Ground-state positivity for a compass model on a square with a triangular roof

Each site has a spin ½ with Pauli matrices X, Y, Z, and a string is a product of these. Without a trial state, bound ⟨O⟩ from below in every ground state, for
  (a) H = −3Z₁Z₂ − 2X₁X₄ − 3Y₁Y₅ − 2Y₂Y₃ − 3X₂X₅ − Z₃Z₄
    O = Y₁Y₅
  (b) H = 3X₁X₂ + 3Z₁Z₄ + Y₁Y₅ + 3Y₂Y₃ + Z₂Z₅ + 4X₃X₄
    O = −Z₂Z₅
  (c) H = −3Y₁Y₂ − Z₁Z₄ + X₁X₅ + Z₂Z₃ − X₂X₅ − X₃X₄
    O = Y₁Y₂
  (d) H = Y₁Y₂ + X₁X₄ + X₁X₅ + X₂X₃ + Z₂Z₅ + Z₃Z₄
    O = −X₁X₄

Lower bounds are rounded down. Percentages come from the rounded numbers as printed.

(a) No operator A can lower a ground state's energy E₀, so ⟨A†[H, A]⟩ = ⟨A†(H − E₀)A⟩ ≥ 0. Write Re for the Hermitian part. Squares have nonnegative means in any state. Take
  A₁ = 2X₅ − iY₁Z₅
    [H, A₁] = 6X₁Z₂Z₅ − 4Z₁X₄Z₅ + 12iY₁Z₅ − 6X₅ + 6Y₁X₂Y₅
    Re(A₁†[H, A₁]) = −24 + 6Z₁Z₂ + 4X₁X₄ + 30Y₁Y₅ + 6X₂X₅
  A₂ = 3 − 6Y₁Y₅ + 3iX₁Z₂Y₅ − 2iZ₁X₄Y₅ − 3iY₁X₂Z₅
    A₂†A₂ = 67 − 36Y₁Y₅ − 36Z₁Z₂ − 24X₁X₄ − 36X₂X₅ + 12X₁X₂X₄X₅
Let W = 6Re(A₁†[H, A₁]) + A₂†A₂, and compare it with O term by term:
operator | coefficient in W | in 144·O
Y₁Y₅ | 6·30 − 36 = 144 | 144
Z₁Z₂ | 6·6 − 36 = 0 | 0
X₁X₄ | 6·4 − 24 = 0 | 0
X₂X₅ | 6·6 − 36 = 0 | 0
X₁X₂X₄X₅ | 12 | 0
1 | 6·(−24) + 67 = −77 | 0
So 144·O = W + 77 − 12X₁X₂X₄X₅. As ⟨W⟩ ≥ 0 and no string's mean exceeds 1 in size, ⟨O⟩ ≥ (77 − 12)/144 = 65/144 ≥ 0.4513.

Numerically (uncertified) the least mean is 0.553, of which the bound proves 82%.

(b) Take
  A₁ = 5Y₅ + iZ₂X₅
    [H, A₁] = 6X₁Y₂X₅ + 2Y₁Z₂Z₅ − 6X₂Y₃X₅ − 10iZ₂X₅ − 2Y₅
    Re(A₁†[H, A₁]) = −20 − 6X₁X₂ − 2Y₁Y₅ − 6Y₂Y₃ − 52Z₂Z₅
  A₂ = 5 + 2Z₂Z₅ + 3X₁X₂ + Y₁Y₅ + 3Y₂Y₃
    A₂² = 48 + 20Z₂Z₅ + 30X₁X₂ + 10Y₁Y₅ + 30Y₂Y₃ + 6Y₁Y₂Y₃Y₅
Let W = 5Re(A₁†[H, A₁]) + A₂²:
operator | in W | in 240·O
Z₂Z₅ | 5·(−52) + 20 = −240 | −240
X₁X₂ | 5·(−6) + 30 = 0 | 0
Y₁Y₅ | 5·(−2) + 10 = 0 | 0
Y₂Y₃ | 5·(−6) + 30 = 0 | 0
Y₁Y₂Y₃Y₅ | 6 | 0
1 | 5·(−20) + 48 = −52 | 0
So 240·O = W + 52 − 6Y₁Y₂Y₃Y₅. Thus ⟨O⟩ ≥ (52 − 6)/240 = 23/120 ≥ 0.1916.

Numerically the least mean is 0.225, of which the bound proves 85%.

(c) A commutator with H has mean 0 in any eigenstate. Take
  A₁ = 3Z₁ + 2iX₁Y₂ + 2iY₁X₅
    [H, A₁] = −18iX₁Y₂ − 16Z₁ + 4Y₁Y₂Z₄ − 4X₁Z₄X₅ − 6iY₁X₅ + 4X₁X₂Z₃ + 4X₁Z₂X₅
    Re(A₁†[H, A₁]) = −96 + 86Y₁Y₂ + 16Z₁Z₄ − 50X₁X₅ − 8Z₂Z₃ + 8X₂X₅ − 8Z₁X₂Z₃X₅ − 8Z₁Z₂
  A₂ = 4Y₁Y₂ − 2Z₁Z₄ + 3X₁X₅ − Z₂Z₃ + X₂X₅ − 2iX₁Y₂Z₄ − 3iZ₁Y₂X₅ + iY₁X₂Z₃ + iY₁Z₂X₅
    A₂†A₂ = 46 − 16Z₁Z₄ + 24X₁X₅ + 8Z₂Z₃ − 8X₂X₅ − 22Y₁Y₂
  i[H, Z₁Y₂X₅]/2 = 3X₁X₅ + Y₁Y₂ + Z₁X₂Z₃X₅ + Z₁Z₂, whose mean is 0
Let W = Re(A₁†[H, A₁]) + A₂†A₂ + 8(i[H, Z₁Y₂X₅]/2):
operator | in W | in 72·O
Y₁Y₂ | 86 − 22 + 8 = 72 | 72
Z₁Z₄ | 16 − 16 = 0 | 0
X₁X₅ | −50 + 24 + 8·3 = −2 | 0
Z₂Z₃ | −8 + 8 = 0 | 0
X₂X₅ | 8 − 8 = 0 | 0
Z₁X₂Z₃X₅ | −8 + 8 = 0 | 0
Z₁Z₂ | −8 + 8 = 0 | 0
1 | −96 + 46 = −50 | 0
So 72·O = W + 50 + 2X₁X₅. Thus ⟨O⟩ ≥ (50 − 2)/72 = 2/3 ≥ 0.6666.

Numerically the least mean is 0.769, of which the bound proves 87%.

(d) Take
  A₁ = 2Z₄ + iX₁Y₄
    [H, A₁] = 2Z₁Y₂Y₄ − 4iX₁Y₄ − 2Z₄ + 2X₁Z₃X₄
    Re(A₁†[H, A₁]) = −8 − 2Y₁Y₂ − 10X₁X₄ − 2Z₃Z₄
  A₂ = 4 + 9X₁X₄ + 4iZ₁Y₂X₄ − 4iX₁Z₃Y₄
    A₂†A₂ = 129 + 72X₁X₄ + 72Y₁Y₂ + 72Z₃Z₄ + 32Y₁Y₂Z₃Z₄
Let W = 36Re(A₁†[H, A₁]) + A₂†A₂:
operator | in W | in 288·O
X₁X₄ | 36·(−10) + 72 = −288 | −288
Y₁Y₂ | 36·(−2) + 72 = 0 | 0
Z₃Z₄ | 36·(−2) + 72 = 0 | 0
Y₁Y₂Z₃Z₄ | 32 | 0
1 | 36·(−8) + 129 = −159 | 0
So 288·O = W + 159 − 32Y₁Y₂Z₃Z₄. Thus ⟨O⟩ ≥ (159 − 32)/288 = 127/288 ≥ 0.4409.

Numerically the least mean is 0.808, of which the bound proves 55%.